The order of 3 forms of C₆H₆FN, by two-sided energy bounds

A. 2-Fluoroaniline, C₆H₆FN, is the planar ring C(NH₂)–C(F)–CH–CH–CH–CH, numbered 1 to 6 in that order, with N7 on C1 and F8 on C2. The ring atoms lie on a circle in the yz plane, with z pointing from its centre to C1 and numbers increasing from +z towards +y, and outside bonds are radial (120° angles within substituents). It has C1–C2 = 1.40, C2–C3 = 1.39, C3–C4 = 1.40, C4–C5 = 1.40, C5–C6 = 1.40, C6–C1 = 1.41, C1–N7 = 1.38, C2–F8 = 1.35, N–H = 1.01 and C–H = 1.09 Å. Its state is the lowest ¹A′ in Cs, from π₁² π₂² π₃² π₄² π₅².
B. 3-Fluoroaniline, C₆H₆FN, is the planar ring C(NH₂)–CH–C(F)–CH–CH–CH, numbered 1 to 6 in that order, with N7 on C1 and F8 on C3. The ring atoms lie on a circle in the yz plane, with z pointing from its centre to C1 and numbers increasing from +z towards +y, and outside bonds are radial (120° angles within substituents). It has C1–C2 = 1.41, C2–C3 = 1.39, C3–C4 = 1.39, C4–C5 = 1.40, C5–C6 = 1.39, C6–C1 = 1.41, C1–N7 = 1.38, C3–F8 = 1.34, N–H = 1.01 and C–H = 1.09 Å. Its state is the lowest ¹A′ in Cs, from π₁² π₂² π₃² π₄² π₅².
C. 4-Fluoroaniline, C₆H₆FN, is the planar ring C(NH₂)–CH–CH–C(F)–CH–CH, numbered 1 to 6 in that order, with N7 on C1 and F8 on C4. The ring atoms lie on a circle in the yz plane, with z pointing from its centre to C1 and numbers increasing from +z towards +y, and outside bonds are radial (120° angles within substituents). Its bonds, and their symmetric copies, are C1–C2 = 1.41, C2–C3 = 1.40, C3–C4 = 1.39, C1–N7 = 1.38, C4–F8 = 1.35, N–H = 1.01 and C–H = 1.09 Å. Its state is the lowest ¹A₁ in C₂v, from π₁² π₂² π₃² π₄² π₅².

At each geometry Ĥ is the Coulomb Hamiltonian of 10 π electrons (48 more are frozen) in 8 orbitals: the highest occupied π orbitals of restricted Hartree–Fock in cc-pVDZ, and the virtual combinations that complete the STO-3G π space by largest overlap. Its rounded integrals define a finite-basis problem, not the continuum one. Bound the energy differences, in mEh, from k Lanczos steps on each Hartree–Fock (HF) determinant. Bounds are rounded outwards. Widths are taken from the printed bounds; other table entries, intermediate steps and diagnostics use unrounded values.

As exceptions, Ritz differences, bounds on differences and percentages based on them come from bounds that are already rounded. The percentage after “at least” is rounded down.

Count each spectrum from its own HF energy (−384.608 Eh for A), so that the first Lanczos element is a₁ = 0. Later diagonal elements are a_k, and off-diagonal ones b_k. β is the second level rounded down, proved by an untimed Cholesky factorization of the whole matrix with its lowest state lifted. Percentages are the largest uncertified weights of excitations.
form | HF energy | states | second level | β | largest part of b₁² | b₁ | a₂ | b₂
A | 0 | 1176 | 49% π₅ → π₆ | 170 | 15% π₄ π₅ → π₆ π₇ | 228.28 | 884.32 | 415.78
B | −3.87065 | 1176 | 49% π₅ → π₆ | 175 | 14% π₄ π₅ → π₆ π₇ | 225.75 | 903.55 | 421.63
C | 0.43471 | 616 | 72% π₅ → π₇ | 278 | 15% π₄ π₅ → π₆ π₇ | 228.21 | 884.00 | 416.46

The lowest Ritz value U is an upper bound, and Temple's U − σ²/(β − U) a lower one. Lehmann's, the best from the same moments, is the lowest level after adding the diagonal element that makes β an eigenvalue. Take k = 2. For B, U = 903.55/2 − √(903.55²/4 + 225.75²) ≈ −53.26, with the residual σ = 421.63×53.26/√(225.75² + 53.26²) = 96.82, so Temple gives −53.26 − 96.82²/228.26 ≈ −94.4. Lehmann's extra element is 175 + 421.63²/(903.55 − 175 + 225.75²/175) = 349.3, which gives −87.4. For A, U = 884.32/2 − √(884.32²/4 + 228.28²) ≈ −55.45, with the residual σ = 415.78×55.45/√(228.28² + 55.45²) = 98.14, so Temple gives −55.45 − 98.14²/225.45 ≈ −98.2. Lehmann's extra element is 170 + 415.78²/(884.32 − 170 + 228.28²/170) = 339.3, which gives −90.9.

To enclose the difference between A and B (uncertified, 1.545), start from that of the HF energies, add a bound on the first one's correlation energy, and subtract the opposite bound on the second's. The correlation energies shown use Lehmann's bound:
k | ms | correlation, B | correlation, A | Ritz difference (no bound) | Temple | Lehmann | width/difference
1 | 4 | [−291.3, 0] | [−306.6, 0] | 3.9 | [−302.8, 295.2] | [−302.8, 295.2] | 390
2 | 6 | [−87.4, −53.2] | [−90.9, −55.4] | 1.7 | [−41.2, 42.9] | [−33.9, 35.9] | 45
3 | 10 | [−69.4, −60.8] | [−72.0, −63.3] | 1.37 | [−11.5, 14.1] | [−7.4, 10.0] | 11
4 | 13 | [−65.1, −62.8] | [−67.4, −65.2] | 1.47 | [−1.8, 5.0] | [−0.8, 3.8] | 3.0
6 | 20 | [−63.60, −63.40] | [−65.91, −65.76] | 1.51 | [1.30, 1.84] | [1.36, 1.72] | 0.23
8 | 27 | [−63.497, −63.464] | [−65.816, −65.795] | 1.54 | [1.494, 1.620] | [1.518, 1.573] | 0.036
10 | 34 | [−63.483, −63.477] | [−65.807, −65.802] | 1.55 | [1.535, 1.556] | [1.540, 1.552] | 0.0078

Against the uncertified −63.48 and −65.80, the printed upper bounds at k = 4 are off by 0.68 and 0.6, which cancel to 0.08 in their difference. In the enclosure they add, along with Lehmann's 1.62 and 1.6, to 4.5 before its own rounding. The first row to prove that A lies above B is k = 6. Correlation within this space lowers the difference by at least 59%.

form | largest weights (uncertified) | correlation, k = 10 | above B | kJ/mol | CCSD(T), kJ/mol
A | 91% RHF and 1.9% π₄ π₅ → π₆ π₇ | [−65.807, −65.802] | [1.540, 1.552] | [4.04, 4.08] | 4.5
B | 91% RHF and 1.9% π₄ π₅ → π₆ π₇ | [−63.483, −63.477] | 0 | 0 | 0
C | 91% RHF and 2.0% π₄ π₅ → π₆ π₇ | [−65.806, −65.803] | [1.976, 1.986] | [5.18, 5.22] | 6.4

The last column, uncertified, correlates the valence electrons in all of cc-pVDZ. It puts A 11% above the middle of its interval, an effect of the small space that the bounds do not cover.